Delsarte–Yudin bounds for 32 axes on ℝP³ with the soft-core repulsion 1/(1 + (r/0.8)⁶)

N = 32 undirected axes in ℝ⁴ act as classical particles. Two at an angle θ have the distance r = sin θ. (As unit quaternions they are orientations of a rigid body, and θ is half the rotation angle.) The energy E sums 1/(1 + (r/0.8)⁶) over all 496 pairs, and E₀ is its minimum. Particles may coincide.

Bounds are rounded outwards (lower ones down, upper ones up). Gaps and the slack on the trial come from the printed bounds, and shares of the slack are rounded so that they add up.

Write 1/(1 + (r/0.8)⁶) as f(t), with t = cos²θ. The zonal polynomials of ℝP³ are P₁ = (4t − 1)/3, P₂ = (16t² − 12t + 1)/5, P₃ = (64t³ − 80t² + 24t − 1)/7, P₄ = (256t⁴ − 448t³ + 240t² − 40t + 1)/9, P₅ = (1024t⁵ − 2304t⁴ + 1792t³ − 560t² + 60t − 1)/11, … By the addition theorem, each structure factor S_k = 1 + (1/16) Σ_pairs P_k(t) is a sum of squares. For h = Σ c_k P_k,
E = 512 c₀ − 16 h(1) + Σ_pairs (f − h) + 16 Σ_(k≥1) c_k S_k,
so E₀ ≥ 512 c₀ − 16 h(1) if h ≤ f and c₁, c₂, … ≥ 0. Numerically f = 0.420 + 0.723 P₁ + 0.0408 P₂ − 0.189 P₃ − 0.0419 P₄ + 0.0362 P₅ + 0.0171 P₆ + … The negative P₃ term rules out h = f.

Linear programs find h, and interval arithmetic proves h ≤ f. The dual optimum (uncertified) gives a particle w partners at each contact point t, and its first negative S_k shows the least degree worth trying next.
degree | t (w) with w ≥ 0.01 | f(t) | lower bound | next S_k ≤ −0.002 (k ≤ 20) | seconds
1 | 0.194 (29.8), 1 (1.2) | 0.334, 1 | 178.51 | S₂ = −2.1 | 0.03
2 | 0.167 (28.8), 1 (2.2) | 0.312, 1 | 178.85 | – | 0.03

The best of 300 descents puts the particles on 10 sites, to within r = 0.02: 2 sites holding 4 and 8 sites holding 3. Pairs of sites lie at t = 0.023 (×1), 0.050 (×2), 0.095 (×4), 0.146 (×2), 0.151 (×4), 0.165 (×8), 0.178 (×8), 0.211 (×16). Its S_k start 0.0070, 0.32, 7.1, 1.0, 3.2, 4.7. Its verified energy gives 178.85 ≤ E₀ ≤ 179.98. Random positions average 208.38, so the correlation energy (the amount that the upper bound saves) is 28.40. Relative to the correlation energy, the gap is 5.2% at degree 1 and 4.0% at 2.

A short certificate is exactly
h = 0.3805 + 0.599 P₁ + 0.02 P₂,
with h ≤ f proved on 9 subintervals. It has h(1) = 0.9995 against f(1) = 1, so E₀ ≥ 178.82. Its slack on the trial is 1.16. From unrounded values, the S_k supply 14.7% of that, including S₁ (5.8%) and S₂ (8.9%). The table shares out the rest, assigning the trial's pairs to the nearest local minimum of f − h.
t | P₁, P₂ | f | h | pairs | share of slack
0.166 | −0.112, −0.11 | 0.3112 | 0.3112 | 460 | 83.7%
1 | 1, 1 | 1.0000 | 0.9995 | 36 | 1.6%

The same h gives E₀ ≥ 0.19025N² − 0.49975N for every N.
N | lower | trial's sites × occupancy | upper
30 | 156.23 | 1×4 + 8×3 + 1×2 | 157.39
31 | 167.33 | 1×4 + 9×3 | 168.40
32 | 178.82 | 2×4 + 8×3 | 179.98
33 | 190.69 | 3×4 + 7×3 | 191.97
34 | 202.93 | 4×4 + 6×3 | 204.21

Must particles come close? If all pairs have r ≥ r₀, h ≤ f is only needed there, and degree 20 gives E ≥ 178.93 for r₀ = 0.05, E ≥ 179.24 for r₀ = 0.1 and E ≥ 181.18 for r₀ = 0.2. The last exceeds the upper bound, so every ground state has a pair with r < 0.2.